A sum of squares for free fermions on an infinite strip of fused hexagons

The c are fermion operators, and n = c†c. The number of particles is free. H is the sum of h over all shifts of the site numbers by multiples of 4. Enclose the ground-state energy per cell, e₀, for
  h = −2n₁ − 2n₂ − 2n₃ − 2n₄ − (c†₁c₂ + 3c†₁c₃ + 3c†₂c₄ + c†₃c₅ + c†₄c₆ + h.c.)

Bounds are rounded outwards (lower ones down, upper ones up). Percentages come from the rounded numbers as printed.

The aim is to write the energy as a constant plus squares A†A, whose means cannot be negative. H is unchanged by complex conjugation and shifts. Average the ground state over the group that these generate, and write ≃ between operators that then have equal means. Then h ≃ −2n₁ − 2n₂ − 2n₃ − 2n₄ − 2c†₁c₂ − 6c†₁c₃ − 6c†₂c₄ − 2c†₃c₅ − 2c†₄c₆. Take
  A₁ = 6c₁ − 6c₃ + 5c₅ − 5c₇
    A₁†A₁ = 36n₁ + 36n₃ + 25n₅ + 25n₇ − (36c†₁c₃ − 30c†₁c₅ + 30c†₁c₇ + 30c†₃c₅ − 30c†₃c₇ + 25c†₅c₇ + h.c.) ≃ 61n₁ + 61n₃ − 122c†₁c₃ + 60c†₁c₅ − 60c†₁c₇ − 60c†₃c₅ + 60c†₃c₇
  A₂ = c₂ − 2c₄ − 4c₅ + 6c₆ − 6c₈
    A₂†A₂ = n₂ + 4n₄ + 16n₅ + 36n₆ + 36n₈ − (2c†₂c₄ + 4c†₂c₅ − 6c†₂c₆ + 6c†₂c₈ − 8c†₄c₅ + 12c†₄c₆ − 12c†₄c₈ + 24c†₅c₆ − 24c†₅c₈ + 36c†₆c₈ + h.c.) ≃ 16n₁ + 37n₂ + 40n₄ − 48c†₁c₂ + 48c†₁c₄ − 76c†₂c₄ − 8c†₂c₅ + 12c†₂c₆ − 12c†₂c₈ + 16c†₄c₅ − 24c†₄c₆ + 24c†₄c₈
  A₃ = 3c†₂ + 4c†₄ + c†₆
    A₃†A₃ = 26 − 9n₂ − 16n₄ − n₆ − (12c†₂c₄ + 3c†₂c₆ + 4c†₄c₆ + h.c.) ≃ 26 − 10n₂ − 16n₄ − 24c†₂c₄ − 6c†₂c₆ − 8c†₄c₆
  A₄ = c†₁ − c†₃ − 10c†₅ − 10c†₇ − 2c†₉
    A₄†A₄ = 206 − n₁ − n₃ − 100n₅ − 100n₇ − 4n₉ + (c†₁c₃ + 10c†₁c₅ + 10c†₁c₇ + 2c†₁c₉ − 10c†₃c₅ − 10c†₃c₇ − 2c†₃c₉ − 100c†₅c₇ − 20c†₅c₉ − 20c†₇c₉ + h.c.) ≃ 206 − 105n₁ − 101n₃ − 198c†₁c₃ − 20c†₁c₅ + 20c†₁c₇ + 4c†₁c₉ − 60c†₃c₅ − 20c†₃c₇ − 4c†₃c₉
  A₅ = c†₂ − 2c†₄ − 4c†₅ − 9c†₆ − 6c†₈
    A₅†A₅ = 138 − n₂ − 4n₄ − 16n₅ − 81n₆ − 36n₈ + (2c†₂c₄ + 4c†₂c₅ + 9c†₂c₆ + 6c†₂c₈ − 8c†₄c₅ − 18c†₄c₆ − 12c†₄c₈ − 36c†₅c₆ − 24c†₅c₈ − 54c†₆c₈ + h.c.) ≃ 138 − 16n₁ − 82n₂ − 40n₄ − 72c†₁c₂ − 48c†₁c₄ − 104c†₂c₄ + 8c†₂c₅ + 18c†₂c₆ + 12c†₂c₈ − 16c†₄c₅ − 36c†₄c₆ − 24c†₄c₈
Let W = A₁†A₁ + 2A₂†A₂ + 15A₃†A₃ + 3A₄†A₄ + 2A₅†A₅, and compare it with the energy term by term:
operator | coefficient in W | in 120h
c†₁c₂ | 2·(−48) + 2·(−72) = −240 | −240
c†₁c₃ | −122 + 3·(−198) = −716 | −720
c†₂c₄ | 2·(−76) + 15·(−24) + 2·(−104) = −720 | −720
c†₃c₅ | −60 + 3·(−60) = −240 | −240
c†₄c₆ | 2·(−24) + 15·(−8) + 2·(−36) = −240 | −240
n₁ | 61 + 2·16 + 3·(−105) + 2·(−16) = −254 | −240
n₂ | 2·37 + 15·(−10) + 2·(−82) = −240 | −240
n₃ | 61 + 3·(−101) = −242 | −240
n₄ | 2·40 + 15·(−16) + 2·(−40) = −240 | −240
c†₁c₅ | 60 + 3·(−20) = 0 | 0
c†₁c₇ | −60 + 3·20 = 0 | 0
c†₃c₇ | 60 + 3·(−20) = 0 | 0
c†₂c₅ | 2·(−8) + 2·8 = 0 | 0
c†₂c₆ | 2·12 + 15·(−6) + 2·18 = −30 | 0
c†₂c₈ | 2·(−12) + 2·12 = 0 | 0
c†₄c₅ | 2·16 + 2·(−16) = 0 | 0
c†₄c₈ | 2·24 + 2·(−24) = 0 | 0
c†₁c₄ | 2·48 + 2·(−48) = 0 | 0
c†₁c₉ | 3·4 = 12 | 0
c†₃c₉ | 3·(−4) = −12 | 0
1 | 15·26 + 3·206 + 2·138 = 1284 | 0
So 120h ≃ W − 1284 + 14n₁ + 2n₃ − 4c†₁c₃ − 12c†₁c₉ + 30c†₂c₆ + 12c†₃c₉. As ⟨W⟩ ≥ 0 and products of n's have means in [0, 1] and the other terms in [−½, ½], e₀ ≥ (−1284 − 2 − 6 − 15 − 6)/120 = −1313/120 ≥ −10.9417.

For an upper bound, take the state (unnormalized; a ket lists its sites' occupations, and its own creation operators stand in the order of those sites), repeated every four sites:
  5|1100⟩ − |1010⟩ + 5|1001⟩ − 5|0110⟩ + |0101⟩ + 5|0011⟩ on sites 1, 2, 3 and 4, with ⟨c†₁c₂⟩ = 5/51, ⟨c†₁c₃⟩ = ⟨c†₂c₄⟩ = 25/51, ⟨n₁⟩ = ⟨n₂⟩ = ⟨n₃⟩ = ⟨n₄⟩ = 1/2
The blocks are created one after another. Between two of them, hopping has mean 0, and densities are independent. This gives −2·(5/51) − 12·(25/51) = −310/51 from the hopping and −8·(1/2) = −4 from the site terms. So ⟨h⟩ = −514/51 ≤ −10.0784.

Hence −10.9417 ≤ e₀ ≤ −10.0784, a gap of 14% of the energy that the trial state gains by hopping (6.078). A ring of 12 sites gives −10.278 (uncertified).